Lower bounds from smaller clusters, for charges (−3, +2, +2, −1) of masses (5, 3, 3, 1)

Four point charges move in continuous three-dimensional space, with H = Σ pᵢ²/2mᵢ + Σᵢ<ⱼ qᵢqⱼ/rᵢⱼ and ħ = 1. Particles 1 to 4 have charges −3, +2, +2, −1 and masses 5, 3, 3, 1. E is the bottom of the spectrum, at zero total momentum, with identical particles symmetric in space. Labels such as 12 name groups of particles. Bound E by splitting H.

Bounds are rounded outwards (lower ones down, upper ones up). Gaps, and percentages of them, come from the printed numbers.

If H is split into pieces, E is at least the sum of their ground energies. An attraction −g/r with kinetic energy νk²/2, where the momentum k is conjugate to the separation, has the ground energy −g²/(2ν). An isolated pair has ν = 1/mᵢ + 1/mⱼ:
attracting pairs | g | ν | energy alone
12, 13 | 6 | 8/15 | −33.75
24, 34 | 2 | 4/3 | −1.5

Drop the repulsions (14, 23) and divide each particle's kinetic energy equally among its attractions. Rounded down, the pairs get ν₁₂ = ν₁₃ = 4/15; ν₂₄ = ν₃₄ = 2/3, so E ≥ −½[2 × 36/(4/15) + 2 × 4/(2/3)] = −141.00. Better, particle 1 gives 0.5 to 12 and 0.5 to 13; 2 gives all to 12; 3 gives all to 13; 4 gives 0.5 to 24 and 0.5 to 34. Then ν₁₂ = ν₁₃ = 13/30; ν₂₄ = ν₃₄ = 0.5, and E ≥ −½[2 × 36/(13/30) + 2 × 4/0.5] ≥ −91.08.

At zero total momentum p₁ can be eliminated, and any combination Σcₙpₙ with cⱼ − cᵢ = 1 (and c₁ = 0) is conjugate to the separation of i and j. A semidefinite program picks
k₁₂ = p₂ + 0.196p₃ + 0.362p₄, ν₁₂ = 0.511
k₁₃ = 0.196p₂ + p₃ + 0.362p₄, ν₁₃ = 0.511
k₂₄ = −0.053p₂ + 0.014p₃ + 0.947p₄, ν₂₄ = 0.593
k₃₄ = 0.014p₂ − 0.053p₃ + 0.947p₄, ν₃₄ = 0.593
To three decimals, Σνk² is 0.532p₂² + 0.532p₃² + 1.198p₄² + 0.399p₂·p₃ + 0.399p₂·p₄ + 0.399p₃·p₄, and twice the kinetic energy is 0.533p₂² + 0.533p₃² + 1.2p₄² + 0.4p₂·p₃ + 0.4p₂·p₄ + 0.4p₃·p₄. Unrounded, the latter minus the former is positive semidefinite. So E ≥ −½[2 × 36/0.511 + 2 × 4/0.593] ≥ −77.20.

A triple can also keep part of a repulsion. Each takes a positive part of the kinetic form, which fixes its three ν (rounded here, with their shares of the isolated values; the rest of each is spent in triples that lack that pair). Its energy is at least inf (hφ)/φ for its Hamiltonian h and any φ > 0 (Barta). Here log φ is a polynomial of 255 terms in compactified distances, and Bernstein expansions verify the infimum. With optimized shares:
123: potential −5.4/r₁₂ − 5.4/r₁₃ + 4/r₂₃, with ν₁₂ = 0.4691 (88%), ν₁₃ = 0.4691 (88%), ν₂₃ = 0.5471 (82%). Its pair 12 alone would have −31.08, and the triple is above −38.479.
124 (and likewise 134): potential −0.6/r₁₂ − 2/r₂₄ + 1.5/r₁₄, with ν₁₂ = 0.06411 (12%), ν₂₄ = 0.65365 (49%), ν₁₄ = 0.51743 (43%). Its pair 24 alone would have −3.060, and the triple is above −3.106.
No attraction goes to 234. So E ≥ −38.479 − 2 × 3.106 ≥ −44.70.

From above, 200 correlated Gaussians give E ≤ −44.20, in ball arithmetic. Relative to that energy:
pieces | E ≥ | gap | seconds
pairs, equal shares | −141.00 | 219% | –
pairs, tuned shares | −91.08 | 106% | –
pairs, mixed momenta | −77.20 | 75% | 0.02
triples | −44.70 | 1.1% | 50
Thus −44.70 ≤ E ≤ −44.20, from the row for triples. Triples close 98% of the gap that pairs leave.

The rest is uncertified. The triples' own trial energies add up to −44.48, so up to about 44% of their gap comes from bounding them, and the rest from the splitting. With the repulsions dropped, the best triples would give about −76.3. In the Gaussian state the repulsion is 2.65 (14) and 19.9 (23), or 68% of the pairs' gap of 33.00. Each triple's mean in that state exceeds its bound. The last column is the loss, relative to |E|, of the best splitting without that triple and its copies.
triple | mean | excess, over all copies | loss without it
123 | −38.337 | 0.142 | 58%
124 (×2) | −2.934 | 0.344 | 13%

The relaxations' optimal ⟨1/r⟩, beside the Gaussian state's:
pairs | coupling | pairs' optimum | triples' optimum | Gaussians
12, 13 | −6 | 11.7 | 8.9 | 8.95
14 | +3 | dropped | 0.94 | 0.883
23 | +4 | dropped | 4.8 | 4.97
24, 34 | −2 | 3.37 | 1.1 | 0.890